H at 6 bohr from a hard wall, in an electric field of 0.02, m = 1: a lower bound from the local energy, built term by term

An electron moves at distance r from a nucleus of charge 1 fixed at the origin. An electric field of 0.02 is parallel to z. A hard wall confines it to z ≥ −6. E is the lowest level with angular momentum 1 about the z axis. In atomic units
  H = −∇²/2 + V, with V = z/50 − 1/r.
A large variational calculation gives E ≈ −0.128238 (computed). The task is to prove a lower bound without a basis set.

The configurations are |z| ≤ r with z ≥ −6. The lowest state is unique and has no nodes beyond those that its symmetry forces, so it is χ times a function of r and z, where χ = x + iy. As ∇²χ = 0, ∇²(χf) = χΔf, where Δf = ∇²f + 2∇χ·∇f/χ. Then
  |∇r|² = 1, |∇z|² = 1, ∇r·∇z = z/r, Δr = 4/r, Δz = 0.

The local energy of φ = χ exp(−S) is
  W = Hφ/φ = V + ΔS/2 − |∇S|²/2.
For any state ψ of this form, integration by parts gives ⟨ψ|H − W|ψ⟩ = ∫|∇ψ − ψ∇φ/φ|²/2 ≥ 0, so E ≥ inf W (Barta's inequality). Here S must be finite inside the region. It may have cusps, but no kink across a surface, which would add a delta function to W. W is concave in the coefficients of S, so optimizing them is a convex problem with one constraint for each configuration, and only a few constraints are active. Adding a multiple of f to S changes W at the rate Δf/2 − ∇S·∇f. It can raise the best bound by at most its coefficient times the sum of these rates, weighted by the active constraints' Lagrange multipliers. Limits are for ε → 0⁺. Where W diverges, the constraint is that its leading coefficient is not negative, and the rates are those of that coefficient. The rates use the printed coefficients. Multipliers and optimized values are only computed. The multipliers add up to 1, apart from those where W diverges, and negligible ones are left out. “Proved” means that W ≥ the bound, with its denominators cleared, was verified rigorously for all configurations by Bernstein subdivision. Proved bounds are rounded down, and the gaps and their percentages come from the bounds and E as printed.

Start with S = αr + βz + γ ln(6 + z), for which
  W = (2α − 1)/r − α²/2 + z/50 − γ/(2(6 + z)²) − (β + γ/(6 + z))²/2 − αz(β + γ/(6 + z))/r.
With γ = −0.4, β = 0.19 and α = 0.51, E ≥ −0.17 is proved, which leaves a gap of 0.042 to the computed E.
At the optimum, the active constraints are:
  (1) r = 1/ε + 3, z = −3 (far away, at 90° to +z): W → −α²/2 − β²/2 − βγ/3 − γ²/18 − γ/18 − 3/50, multiplier 0.41
  (2) r = 4.6, z = −4.6 (along −z): multiplier 0.32
  (3) r = 1.2, z = 1.2 (along +z): multiplier 0.27
Constraint (1) lies on r = 1/ε − z, where
  W → −α²/2 + z/50 − γ/(2(6 + z)²) − (β + γ/(6 + z))²/2.

Each new term comes from a scan of simple ones, with constants sized from the variational wave function. Every candidate in turn is added, with all the coefficients roughly optimized, and one is picked by how much of the gap it closes, with a penalty for a long Δf. The other candidates shown are sampled afterwards, favouring those that gain, but leaving out any that beat it or nearly tie. Pairs of the candidates shown are tried too, though some may be skipped. A pair is kept only if it looks clearly better than those tried that include the term picked and have no tiny coefficient. The search also tries dropping a term that it added earlier, or changing any constant in it. These tries are reported only when they are adopted.

Round 1. About 50 candidates are tried for a term δf, including these:
  f = 1/(10 + r + z), Δf = −40/(r(10 + r + z)³).
  f = ln(20 + r), Δf = 4/(r(20 + r)) − 1/(20 + r)².
  f = ln(5 + r − z), Δf = 4/(r(5 + r − z)) − 2/(5 + r − z)² + 2z/(r(5 + r − z)²).
  f = z²/(20 + r)², Δf = 2/(20 + r)² − 16z²/(r(20 + r)³) + 6z²/(20 + r)⁴.
  f = 1/(26 + z), Δf = 2/(26 + z)³.
  f = z³/r², Δf = 6z/r² − 14z³/r⁴.
With all the coefficients optimized again:
  f | rates at (1), (2), (3) | weighted sum | best δ | bound
  1/(10 + r + z) | 0, −0.0043, −0.00036 | −0.0015 | −3.4 | −0.164
  ln(20 + r) | 0, −0.0078, 0.047 | 0.010 | 4.0 | −0.161
  ln(5 + r − z) | 0, −0.065, 0.33 | 0.068 | 0.78 | −0.143
  z²/(20 + r)² | 0, −0.0081, −0.0020 | −0.0031 | −12 | −0.148
  1/(26 + z) | 0.000189, −0.00122, 0.000921 | −0.000064 | −280 | −0.159
  z³/r² | 0, 1.5, −4.0 | −0.6 | −0.0043 | −0.166
Keep ln(5 + r − z), so that S = αr + βz + γ ln(6 + z) + δ ln(5 + r − z).
With δ = 0.8, γ = −0.4, β = 0.311 and α = 0.4, E ≥ −0.1437 is proved, which leaves a gap of 0.015.
At the optimum, the active constraints are:
  (1) r = 3.36, z = 1.08 (at 71° to +z): multiplier 0.5
  (2) r = 4.1, z = −4.1 (along −z): multiplier 0.36
  (3) r = 9.3, z = −2.7 (at 107° to +z): multiplier 0.14
Constraint (2) lies on r = −z, where
  W = (1 − 2α)/z + z/50 − 2δ/(z(5 − 2z)) − 2δ/(5 − 2z)² − γ/(2(6 + z)²) − (α − β + 2δ/(5 − 2z) − γ/(6 + z))²/2.

Round 2. About 45 candidates are tried for a term ηf, including these:
  f = ln(50 + r² − z²), Δf = 8/(50 + r² − z²) − 4r²/(50 + r² − z²)² + 4z²/(50 + r² − z²)².
  f = ln(100 + r²), Δf = 10/(100 + r²) − 4r²/(100 + r²)².
  f = ln(10 + z²), Δf = 2/(10 + z²) − 4z²/(10 + z²)².
  f = z³/(5 + r)³, Δf = 6z/(5 + r)³ − 30z³/(r(5 + r)⁴) + 12z³/(5 + r)⁵.
  f = z/(100 + r²), Δf = 8r²z/(100 + r²)³ − 14z/(100 + r²)².
  f = ln(1 + r + z), Δf = 4/(r(1 + r + z)) − 2/(1 + r + z)² − 2z/(r(1 + r + z)²).
One more from the sample is left out, because its weighted sum of rates is unreliable.
With all the coefficients optimized again:
  f | rates at (1), (2), (3) | weighted sum | best η | bound
  ln(50 + r² − z²) | 0.0098, 0.08, −0.037 | 0.029 | 0.45 | −0.1355
  ln(100 + r²) | 0.0095, 0.011, −0.019 | 0.0061 | 0.82 | −0.1395
  ln(10 + z²) | 0.011, −0.14, 0.013 | −0.043 | −0.051 | −0.1418
  z³/(5 + r)³ | 0.0032, 0.029, −0.0029 | 0.012 | 0.57 | −0.1381
  z/(100 + r²) | −0.00302, 0.00450, −0.000256 | 0.000074 | no gain (meaning under about 1% of what is left to gain)
  ln(1 + r + z) | −0.094, 0.49, −0.039 | 0.12 | 0.042 | −0.1413
Keep ln(50 + r² − z²), so that S = αr + βz + γ ln(6 + z) + δ ln(5 + r − z) + η ln(50 + r² − z²).
With η = 0.44, δ = 0.7, γ = −0.83, β = 0.356 and α = 0.3692, E ≥ −0.1359 is proved, which leaves a gap of 0.0077.
At the optimum, the active constraints are:
  (1) r = 3.45, z = 0.39 (at 84° to +z): multiplier 0.48
  (2) r = 7, z = −1.7 (at 104° to +z): multiplier 0.38
  (3) r = 4.6, z = −4.6 (along −z): multiplier 0.12
  (4) r = 0.6, z = −0.6 (along −z): multiplier 0.02

Round 3. About 45 candidates are tried for a term ζf, including these:
  f = z³/(5 + r)², Δf = 6z/(5 + r)² − 20z³/(r(5 + r)³) + 6z³/(5 + r)⁴.
  f = z²/(20 + r)².
  f = ln(1 + r + z).
  f = ln(8 + z), Δf = −1/(8 + z)².
  f = z/(2 + r)², Δf = 6z/(2 + r)⁴ − 12z/(r(2 + r)³).
  f = z/(30 + r²), Δf = 8r²z/(30 + r²)³ − 14z/(30 + r²)².
  f = ln(2 + r − z), Δf = 4/(r(2 + r − z)) − 2/(2 + r − z)² + 2z/(r(2 + r − z)²).
With all the coefficients optimized again:
  f | rates at (1), (2), (3), (4) | weighted sum | best ζ | bound
  z³/(5 + r)² | 0.015, −0.035, 0.39, −0.025 | 0.040 | 0.092 | −0.1330
  z²/(20 + r)² | 0.00153, 0.00140, −0.00936, 0.000735 | 0.00016 | no gain
  ln(1 + r + z) | −0.075, −0.047, 0.43, 3.3 | 0.064 | 0.0096 | −0.1353
  ln(8 + z) | −0.0298, −0.0142, 0.164, 0.0439 | 0.00086 | 0.38 | −0.1352
  z/(2 + r)² | −0.0068, −0.0010, 0.0072, 0.33 | 0.0038 | no gain
  z/(30 + r²) | −0.0051, −0.00062, 0.012, 0.017 | −0.00090 | −0.55 | −0.1353
  ln(2 + r − z) | 0.015, −0.026, −0.10, 0.60 | −0.0027 | no gain
Keep z³/(5 + r)², so that S = αr + βz + γ ln(6 + z) + δ ln(5 + r − z) + η ln(50 + r² − z²) + ζz³/(5 + r)².
With ζ = 0.09, η = 0.3, δ = 0.7, γ = −0.95, β = 0.377 and α = 0.381, E ≥ −0.1332 is proved, which leaves a gap of 0.0050.

So far, S = 0.381r + 0.377z − 0.95 ln(6 + z) + 0.7 ln(5 + r − z) + 0.3 ln(50 + r² − z²) + 0.09z³/(5 + r)²
gives E ≥ −0.1332. The gap is 12% of the first one. Optimized, all the terms give −0.1330, and leaving out one that was added earlier would give:
  without ln(5 + r − z): −0.158
  without ln(50 + r² − z²): −0.1384

The search went further. Those steps are left out, as each gained little or was not proved, but they did lead to a better bound. The best one proved is E ≥ −0.1316, which leaves a gap of 0.0034, and comes from
  S = 0.353r + 0.3878z − 0.964 ln(6 + z) + 0.64 ln(5 + r − z) + 0.52 ln(50 + r² − z²) + 0.05z³/(5 + r)² − 1.2z/(30 + r²) + 0.05 ln(1 + r + z) + 0.4z²/(5 + r)².